Two bosons on a ring with a barrier

Two bosons (ħ = m = 1) move in the continuum on a ring of circumference 10, with −5 ≤ x ≤ 5, in the potential v(x) = 2χ[−0.5, 0.5], where χ is 1 on its interval and 0 elsewhere. They have the softened dipolar repulsion w(r) = 1/(r² + 0.5625)^(3/2) along the chord r = (10/π)|sin(πΔx/10)|. E is the lowest level without flux. What does a flux Φ of half a quantum do?

Bounds, including those on w and one-particle levels, are rounded outwards (lower ones down, upper ones up). Tabulated gaps come from the printed numbers.

The lowest one-particle levels are:
Φ | orbital | free wavenumber | energy to first order in v | certified at least
0 | 1 | 0 | 0 + 0.200 | 0.046
0 | 2, 3 | ±(1/5)π | 0.197 + 0.200 ± 0.187 | 0.207, 0.413
0 | 4, 5 | ±(2/5)π | 0.790 + 0.200 ± 0.151 | 0.826, 1.126
½ | 1, 2 | ±(1/10)π | 0.049 + 0.200 ± 0.197 | 0.051, 0.184
Dropping w gives E ≥ 2 × 0.046 = 0.092, and w ≥ w(10/π) ≥ 0.028 raises that to 0.120.

A preliminary trial state gives E ≤ 0.29. Bazley's inequality w ≥ P[P(w + c)⁻¹P]⁻¹P − c holds for any projection P and shift c > 0. If P keeps the orbital products with energy under the cutoff 0.29 + c, all others stay at or above 0.29, and a finite matrix gives the bound. For the orbitals (1,1) alone, ⟨w⟩ ≈ 0.502 would become 1/1.961 − 0.3 ≈ 0.210 at c = 0.3. The cutoff 0.59 keeps (1,1), (1,2), (1,3) and (2,2), where 1/(w + 0.3) ≈ [[1.961, 0, −0.408, −0.582], [0, 1.625, 0, 0], [−0.408, 0, 1.836, 0.438], [−0.582, 0, 0.438, 2.095]]. From unrounded entries and orbital energies, H becomes [[0.363, 0, 0.094, 0.139], [0, 0.569, 0, 0], [0.094, 0, 0.748, −0.097], [0.139, 0, −0.097, 0.650]], which gives 0.274. The best trial state's main configurations in the first eight orbitals have these uncertified weights.
orbitals | energy | in that matrix's lowest state | in the best trial state
(1,1) | 2 × 0.046 = 0.092 | 0.7810 | 0.6870
(2,2) | 2 × 0.207 = 0.414 | 0.1540 | 0.2046
(1,3) | 0.046 + 0.413 = 0.459 | 0.0650 | 0.0916
(3,3) | 2 × 0.413 = 0.826 | left out | 0.0121
(2,4) | 0.207 + 0.826 = 1.033 | left out | 0.0028
(4,4) | 2 × 0.826 = 1.652 | left out | 0.0009
(3,5) | 0.413 + 1.126 = 1.539 | left out | 0.0004
all others | – | under 0.0005 | 0.0006

Rayleigh–Ritz gives upper bounds, and gaps are relative to w's effect, 0.197.
c | cutoff | states | lower | upper | gap | time
0.3 | 0.59 | 4 | 0.274 | 0.305 | 16% | 60 ms
1 | 1.29 | 10 | 0.2866 | 0.2927 | 3.1% | 70 ms
3 | 3.29 | 25 | 0.28886 | 0.28963 | 0.39% | 60 ms
10 | 10.29 | 83 | 0.289105 | 0.289144 | 0.020% | 0.10 s
30 | 30.29 | 249 | 0.289111 | 0.289124 | 0.0066% | 0.21 s
At the fixed cutoff 10.29, c = 0.5 gives 0.288904, c = 5 gives 0.289083, c = 10 gives 0.289105 and c = 11 gives only the omitted states' 10.29 − 11 = −0.71. Altogether 0.289111 ≤ E ≤ 0.289124. Even without w, the enclosures of the orbital energies would leave a gap of 5.5×10⁻⁶.

The same method encloses the other state.
state | bound without w | main orbitals and weight | lower | upper | minus E
lowest level at Φ = ½ | 0.102 | (1,1), 64% | 0.3058356 | 0.3058432 | [0.0167116, 0.0167322]
The flux raises the ground state by between 0.0167116 and 0.0167322.

Other repulsions give:
w | ground state at Φ = 0 | at Φ = ½ | shift
0.1/(r² + 0.5625)^(3/2) | [0.13705, 0.13707] | [0.15027, 0.15028] | [0.01320, 0.01323]
0.25/(r² + 0.5625)^(3/2) | [0.18520, 0.18522] | [0.20074, 0.20075] | [0.01552, 0.01555]
0.5/(r² + 0.5625)^(3/2) | [0.23490, 0.23492] | [0.25176, 0.25178] | [0.01684, 0.01688]
1.5/(r² + 0.5625)^(3/2) | [0.32452, 0.32454] | [0.34075, 0.34077] | [0.01621, 0.01625]